An electron around a charged core in a spherical shell with a Neumann wall: local-energy bounds

In effective atomic units, H = −½∇² − 1/r acts in the 3D continuum region 3 < r < 6, with ψ = 0 at r = 3 and ∂ψ/∂r = 0 at r = 6. Bound E, the second level with ℓ = 0, from both sides. Levels are counted within that sector.

Bounds, including intermediate ones, are rounded outwards (lower ones down, upper ones up). Gaps and shortfalls come from the printed numbers.

Since −1/r ≥ −1/3, and the second level without it is at least 1.177, E ≥ 0.8436.

Put r = 3 + 3x and write the radial function as f(x)/r. On 0 < x < 1,
  Hf = [−(1 + x)f″ − 6f]/(18 + 18x).
The boundary conditions are f(0) = 0 and f′(1) = ½f(1). Any such f with one simple node and a bounded local energy e = Hf/f is the second eigenfunction of H − e, with eigenvalue 0, so E lies between the extremes of e. The node is put at x = 2/3. For e to stay finite, f needs f″(0) = 0 and f″(2/3) = 0.

The simplest choice is f = 232x − 1316x³ + 1497x⁴ − 459x⁵ = x(2 − 3x)(116 + 174x − 397x² + 153x³). Then e = (542 − 26x − 113x² − 153x³)/(348 + 870x − 669x² − 732x³ + 459x⁴), which is least near x = 0.66 and greatest at x = 0, so 0.850 ≤ E ≤ 271/174.

Degree 7 allows:
  f = x(2 − 3x)(28 + 42x − 51x² − 70x³ + 87x⁴ − 24x⁵) = 56x − 228x³ + 13x⁴ + 384x⁵ − 309x⁶ + 72x⁷,
  f′ = 56 − 684x² + 52x³ + 1920x⁴ − 1854x⁵ + 504x⁶,
  f″ = −1368x + 156x² + 7680x³ − 9270x⁴ + 3024x⁵,
  (18 + 18x)·Hf = 1032x + 1212x² − 6468x³ + 1512x⁴ + 3942x⁵ − 1170x⁶ − 432x⁷,
  e = (86 + 230x − 194x² − 165x³ + 81x⁴ + 24x⁵)/(84 + 210x − 27x² − 363x³ + 51x⁴ + 189x⁵ − 72x⁶).
Expand both polynomials in x^j(1 − x)^(6 − j):
j | numerator | denominator | ratio
0 | 86 | 84 | 1.024
1 | 746 | 714 | 1.045
2 | 2246 | 2283 | 0.984
3 | 3079 | 3309 | 0.930
4 | 2012 | 2160 | 0.931
5 | 581 | 648 | 0.897
6 | 62 | 72 | 0.861
The denominators are positive, so f has no other zero and e is a weighted mean of the ratios. Rows 6 and 1 prove 0.861 ≤ E ≤ 1.045.

The next level in the sector is Δ ≈ 2.19 higher. Polynomials that share a numerical solution's node, near x = 0.6755, are fitted to flatten e about its energy. Checked exactly, they give:
degree | lower | upper | gap/Δ | seconds
7 | 0.939 | 0.961 | 0.010 | 0.01
9 | 0.94986 | 0.95022 | 1.6e-4 | 0.02
11 | 0.9500410 | 0.9500447 | 1.7e-6 | 0.03
13 | 0.950042815 | 0.950042840 | 1.1e-8 | 0.04

At E ≈ 0.9500 the eigenfunction's series begins x − 3.85x³ + 0.5x⁴ + 4.15x⁵, and f/56 begins x − 4.07x³ + 0.232x⁴ + 6.86x⁵. The printed f of degree 7 has ⟨r⟩ ≈ 4.567, against 4.548 for the eigenfunction (both uncertified). Its bounds are 0.084 Δ apart, while its mean energy is only 2.3e-4 Δ below E (from unrounded values). With the node held at 2/3, the fit of degree 13 gives only 0.86 ≤ E ≤ 1.00, a gap of 0.064 Δ. The comparison bound falls short of the best upper bound by 0.049 Δ (potential's minimum).

Local-energy bounds on the same level as the outer wall moves:
outer wall's r | lower | upper
5.1 | 2.1736 | 2.1737
5.7 | 1.2230 | 1.2231
6 | 0.9500 | 0.9501
6.9 | 0.4831 | 0.4832